Bounds on the spin states of a square of two-orbital ions with nine electrons

The cluster has eight orbitals and nine electrons, with model parameters in eV:
- ions A, B, C and D: orbitals a and b at ε = 0, with a raised by 1; U = 5, J = 0.8
Each atom has Σ εᵢnᵢ + U Σ nᵢ↑nᵢ↓, plus Kanamori's (U − 5J/2)nᵢnⱼ − 2J Sᵢ·Sⱼ + J(c†ᵢ↑c†ᵢ↓cⱼ↓cⱼ↑ + h.c.) for each pair of its orbitals. The hopping −t Σσ (c†ᵢσ cⱼσ + h.c.) has t = 1.4 for A(a)–B(a), B(a)–C(a), C(a)–D(a) and A(a)–D(a); t = 0.7 for A(b)–B(b), B(b)–C(b), C(b)–D(b) and A(b)–D(b).

E(S) is this finite model's lowest energy with total spin S, measured from 22.8 eV, the rounded minimum without hopping. Which spin is lowest, and how much of the Hilbert space does a proof need?

Bounds are rounded outwards (lower ones down, upper ones up, after a tiny safety margin that can shift even round values). Unless stated otherwise, differences and percentages come from the printed numbers.

Write n(s) for an atom with n electrons and spin s. The atomic multiplets used below are
- A, B, C and D: 1(1/2) at 0 and 1; 2(1) at 3.6; 2(0) at 4.719 and 5.2; 3(1/2) at 12 and 13; 4(0) at 24

Sort the states of spin S into classes by the multiplet on each atom, merging classes that differ by a symmetry of the bond pattern. If a state's parts have lengths xₖ, then ⟨H⟩ ≥ Σ fₖxₖ² − 2Σ τₖₗxₖxₗ, where fₖ is class k's atomic energy and τₖₗ, for l < k, is the norm of the hopping between two classes. So this comparison matrix's lowest eigenvalue bounds E(S) from below. H also conserves the parity of the electron count in each of {A(a), B(a), C(a), D(a)} and {A(b), B(b), C(b), D(b)}, so each parity sector can have its own matrix, and E(S) is at least the least of their bounds. Numerically a lowest state lies in (even, odd) for S = 1/2 and (odd, even) for S = 7/2. There the matrix has 118 classes for S = 1/2 and one class for S = 7/2, of which the table lists the main ones. Hopping within a class lowers f by the amount shown.

class | A B C D | f | τ to earlier rows, S = 1/2 | τ to earlier rows, S = 7/2 | x² at the bound, S = 1/2 | true weight
1 | 3(1/2) 2(1) 2(1) 2(1) | 0 | 0.990 within | no such state | 0.140 | 0.523
2 | 3(1/2) 2(1) 2(1) 2(1) | 1 | no such state | 2.80 within | – | –
3 | 3(1/2) 2(1) 2(0) 2(1) | 1.6 | – | no such state | 0.030 | 0.002
4 | 3(1/2) 2(1) 2(1) 2(0) | 1.6 | 0.783 to 1, 0.857 to 3, 0.350 within | no such state | 0.082 | 0.066
5 | 3(1/2) 2(1) 2(0) 2(1) | 2.119 | – | no such state | 0.022 | 0.002
6 | 3(1/2) 2(1) 2(1) 2(0) | 2.119 | 2.09 to 1, 0.934 to 4, 1.71 to 5, 0.0767 within | no such state | 0.079 | 0.132
7 | 3(1/2) 2(1) 2(0) 2(0) | 3.2 | 0.606 to 4, 0.350 within | no such state | 0.026 | 0.011
8 | 3(1/2) 2(1) 2(0) 2(0) | 3.719 | 1.62 to 4 | no such state | 0.022 | 0.005
9 | 3(1/2) 2(1) 3(1/2) 1(1/2) | 12 + 3.6 + 12 + 1 − 22.8 = 5.8 | 1.57 to 1, 0.857 to 3, 0.700 to 4, 0.606 to 7 | no such state | 0.023 | 0.028
10 | 3(1/2) 3(1/2) 2(1) 1(1/2) | 12 + 12 + 3.6 + 1 − 22.8 = 5.8 | 1.11 to 1, 0.700 to 3, 0.495 to 4, 0.495 to 7, 0.857 to 9, 0.700 within | no such state | 0.023 | 0.017
11 | 3(1/2) 2(1) 3(1/2) 1(1/2) | 13 + 3.6 + 12 − 22.8 = 5.8 | 2.21 to 1, 1.40 to 3, 0.990 to 4, 1.87 to 5, 0.661 to 6, 0.990 to 7, 0.661 to 8 | no such state | 0.069 | 0.055
12 | 3(1/2) 3(1/2) 1(1/2) 2(1) | 5.8 | 0.934 to 5, 1.32 to 6, 1.32 to 8, 1.40 to 11 | no such state | 0.033 | 0.005
13 | 3(1/2) 3(1/2) 2(1) 1(1/2) | 13 + 12 + 3.6 − 22.8 = 5.8 | 2.21 to 1, 1.40 to 3, 0.990 to 4, 0.990 to 7, 0.700 to 11, 1.40 to 12 | no such state | 0.055 | 0.046
14 | 4(0) 2(1) 2(1) 1(1/2) | 8.4 | 2.21 to 1, 0.990 to 4, 0.661 to 6, 1.40 to 12, 0.700 to 13 | no such state | 0.020 | 0.034
the rest | … | … | … | … | 0.376 | 0.074

With their entries unrounded, the whole matrices' lowest eigenvalues are at least −8.221 and −1.801. Next, keep all states below a cut in f. Alone they give an upper bound. Keeping their coupling to the rest, whose own block is replaced by floors from its comparison matrix, gives a lower bound. For S = 1/2 the cuts keep 16, 164, 588, 1440 and 2092 of 2352 states. The last row is a verified diagonalization, and the others took 62 s in all.

method | E(1/2) | E(3/2) | E(5/2) | E(7/2)
classes by charge alone | ≥ −7.473 | ≥ −7.143 | ≥ −5.495 | ≥ −1.801
classes by multiplet | ≥ −8.221 | ≥ −7.614 | ≥ −5.063 | ≥ −1.801
classes by multiplet and parity | ≥ −8.221 | ≥ −7.614 | ≥ −5.063 | ≥ −1.801
cut at 1 eV | [−8.221, −0.989] | [−7.614, −1.132] | [−5.063, −1.261] | [−1.801, −1.399]
cut at 3 eV | [−8.221, −2.073] | [−7.122, −2.190] | [−4.719, −2.312] | [−1.801, −1.799]
cut at 6 eV | [−5.875, −3.504] | [−4.982, −3.321] | [−3.927, −3.430] | [−1.801, −1.799]
cut at 10 eV | [−4.512, −4.195] | [−4.061, −3.938] | [−3.926, −3.925] | [−1.801, −1.799]
cut at 16 eV | [−4.391, −4.350] | [−4.033, −4.020] | [−3.926, −3.925] | [−1.801, −1.799]
all states | [−4.3873, −4.3872] | [−4.0321, −4.0320] | [−3.9252, −3.9251] | [−1.8001, −1.7999]

For S = 1/2 the multiplet bound in the sector shown misses the last row's upper end by 3.8338 eV, or 87% of |E(1/2)|, which measures the gain from hopping. Making the true state's couplings between classes all negative accounts for 5% of the unrounded slack; that part is interference around loops of classes. Finer classes needn't help: for S = 1/2 and 3/2, splitting the charge classes by multiplet lowers the bound. The ground state is a doublet, and the quartet is 355.1 to 355.3 meV higher. Given its upper bound, the rows down to the cut at 10 eV already exclude the other spins shown.

With every hopping scaled, the bound by multiplet and parity and a numerical eigenvector give these brackets.

factor | E(1/2) | E(3/2) | E(5/2) | E(7/2) | width/|E(1/2)|
0.25 | [−0.651, −0.487] | [−0.675, −0.466] | [−0.618, −0.439] | [−0.35001, −0.34999] | 34%
0.5 | [−2.417, −1.488] | [−2.362, −1.393] | [−1.805, −1.300] | [−0.70001, −0.69999] | 62%
1.5 | [−14.865, −7.860] | [−13.558, −7.500] | [−8.737, −7.041] | [−3.20001, −3.19999] | 89%
2 | [−21.749, −11.599] | [−19.697, −11.268] | [−12.556, −10.332] | [−4.60001, −4.59999] | 88%